The hyperfine ground state of a donor with 125 nuclei

A spin 1/2, S₁, has H = Σ A S₁·I (model values, MHz) with 1 × ³¹P (I = 1/2, A = 50), 4 × ²⁹Si (I = 1/2, A = 40), 12 × ²⁹Si (I = 1/2, A = 24), 12 × ²⁹Si (I = 1/2, A = 15), 24 × ²⁹Si (I = 1/2, A = 10), 24 × ²⁹Si (I = 1/2, A = 5), 24 × ²⁹Si (I = 1/2, A = 4) and 24 × ²⁹Si (I = 1/2, A = 3). Bound the lowest energy E₀.

Bounds are rounded outwards (lower ones down, upper ones up), term by term in the sums for δ and for the coupled state. Errors come from the printed bounds.

E₀ is at least the sum of the minima of H's parts, and for spins a ≤ b a dot product lies between −a(b+1) and ab. Nucleus by nucleus, E₀ ≥ −50×(1/2)×(1/2 + 1) − 4×40×(1/2)×(1/2 + 1) − 12×24×(1/2)×(1/2 + 1) − 12×15×(1/2)×(1/2 + 1) − 24×10×(1/2)×(1/2 + 1) − 24×5×(1/2)×(1/2 + 1) − 24×4×(1/2)×(1/2 + 1) − 24×3×(1/2)×(1/2 + 1) = −904.5.

Call the groups' total spins S₂ to S₉. A star of bonds has no sign problem, so by Perron–Frobenius the ground state has each at its largest size, K = 1/2 for S₂, 4×1/2 = 2 for S₃, 12×1/2 = 6 for S₄, 12×1/2 = 6 for S₅, 24×1/2 = 12 for S₆, 24×1/2 = 12 for S₇, 24×1/2 = 12 for S₈ and 24×1/2 = 12 for S₉. Lieb–Mattis gives its total spin, S = |1/2 + 2 + 6 + 6 + 12 + 12 + 12 + 12 − 1/2| = 62. The collinear state gives E₀ ≤ −(1/2)×(50×1/2 + 40×2 + 24×6 + 15×6 + 10×12 + 5×12 + 4×12 + 3×12) = −301.5, and group by group E₀ ≥ −50×(1/2)×(1/2 + 1) − 40×(1/2)×(2 + 1) − 24×(1/2)×(6 + 1) − 15×(1/2)×(6 + 1) − 10×(1/2)×(12 + 1) − 5×(1/2)×(12 + 1) − 4×(1/2)×(12 + 1) − 3×(1/2)×(12 + 1) = −377.

Slice the couplings into nested layers, each with one coupling to a sum of spins S(…):
  10 S₁·S₂ ≥ −10×(1/2)×(1/2 + 1) = −7.5
  16 S₁·S(2,3) ≥ −16×(1/2)×(5/2 + 1) = −28
  9 S₁·S(2,3,4) ≥ −9×(1/2)×(17/2 + 1) = −42.75
  5 S₁·S(2,3,4,5) ≥ −5×(1/2)×(29/2 + 1) = −38.75
  5 S₁·S(2…6) ≥ −5×(1/2)×(53/2 + 1) = −68.75
  S₁·S(2…7) ≥ −1×(1/2)×(77/2 + 1) = −19.75
  S₁·S(2…8) ≥ −1×(1/2)×(101/2 + 1) = −25.75
  3 S₁·S(2…9) ≥ −3×(1/2)×(125/2 + 1) = −95.25
So E₀ ≥ −326.5.

For spin 1/2 and A > 0 the ground state has every group up and the central spin down, mixed with single flip-flops. Its energy is −ΣAK/2 − δ, where the secular equation reads δ = Σ A²K/(2ΣAK + 2δ − A). Here 2ΣAK = 1206 and A²K = 50²×1/2 = 1250, 40²×2 = 3200, 24²×6 = 3456, 15²×6 = 1350, 10²×12 = 1200, 5²×12 = 300, 4²×12 = 192, 3²×12 = 108. The right side falls with δ, so upper and lower bounds alternate, starting from half the largest A:
  δ ≤ 25 gives δ ≥ 1250/1206 + 3200/1216 + 3456/1232 + 1350/1241 + 1200/1246 + 300/1251 + 192/1252 + 108/1253 ≥ 1.036 + 2.631 + 2.805 + 1.087 + 0.963 + 0.239 + 0.153 + 0.086 = 9
  δ ≥ 9 gives δ ≤ 1250/1174 + 3200/1184 + 3456/1200 + 1350/1209 + 1200/1214 + 300/1219 + 192/1220 + 108/1221 ≤ 1.065 + 2.703 + 2.88 + 1.117 + 0.989 + 0.247 + 0.158 + 0.089 = 9.248
  δ ≤ 9.248 gives δ ≥ 1250/1174.496 + 3200/1184.496 + 3456/1200.496 + 1350/1209.496 + 1200/1214.496 + 300/1219.496 + 192/1220.496 + 108/1221.496 ≥ 1.0642 + 2.7015 + 2.8788 + 1.1161 + 0.988 + 0.246 + 0.1573 + 0.0884 = 9.2403
  δ ≥ 9.2403 gives δ ≤ 1250/1174.4806 + 3200/1184.4806 + 3456/1200.4806 + 1350/1209.4806 + 1200/1214.4806 + 300/1219.4806 + 192/1220.4806 + 108/1221.4806 ≤ 1.0644 + 2.7017 + 2.8789 + 1.1162 + 0.9881 + 0.2461 + 0.1574 + 0.0885 = 9.2413
So E₀ ≥ −(1206/4 + 9.2413) = −310.7413, and E₀ ≤ −310.7403.

From above, couple spins of sizes a and b to c (a ⊗ b → c), step by step. In a coupled state Sᵢ acts as gᵢS(X) (projection theorem), with g = 1 at first. Joining X to Y adds the energy G times the product S(X)·S(Y), where G = Σ A gᵢgⱼ over the bonds between them:
  Align S(2…6) to 53/2: g = 1/53 for spin 1/2, 4/53 for spin 2, 12/53 for spin 6 and 24/53 for spin 12.
  Align S(7,8,9) to 36: g = 1/3.
  S₁ with S(2…6), 1/2 ⊗ 53/2 → 26: product (702 − 0.75 − 728.75)/2 = −13.75, G = 50×(1/53) + 40×(4/53) + 24×(12/53) + 15×(12/53) + 10×(24/53) = 918/53, energy < −238.16; g scales by (0.75 − 13.75)/702 = −1/54 and 55/54.
  S(1…6) with S(7,8,9), 26 ⊗ 36 → 62: product (3906 − 702 − 1332)/2 = 936, G = 5×(−1/54)×(1/3) + 4×(−1/54)×(1/3) + 3×(−1/54)×(1/3) = −2/27, energy −208/3.
So E₀ ≤ −238.16 − 208/3 < −307.49, with S = 62.

Diagonalizing 9 states certifies −310.7408 ≤ E₀ ≤ −310.7407 MHz. Measured from the upper end, and relative to the 9.2407 that it gains below the collinear state, the errors are 6425% for nuclei, 717% for groups, 171% for layers, <0.01% for δ's lower bound on E₀ and 35% for the coupled state. At total Sᶻ = 62, ⟨Sᶻ⟩ ≈ −0.485 for S₁, 0.498 for S₂, 1.996 for S₃, 5.995 for S₄, 5.998 for S₅, 11.998 for S₆, 12.000 for S₇, 12.000 for S₈ and 12.000 for S₉.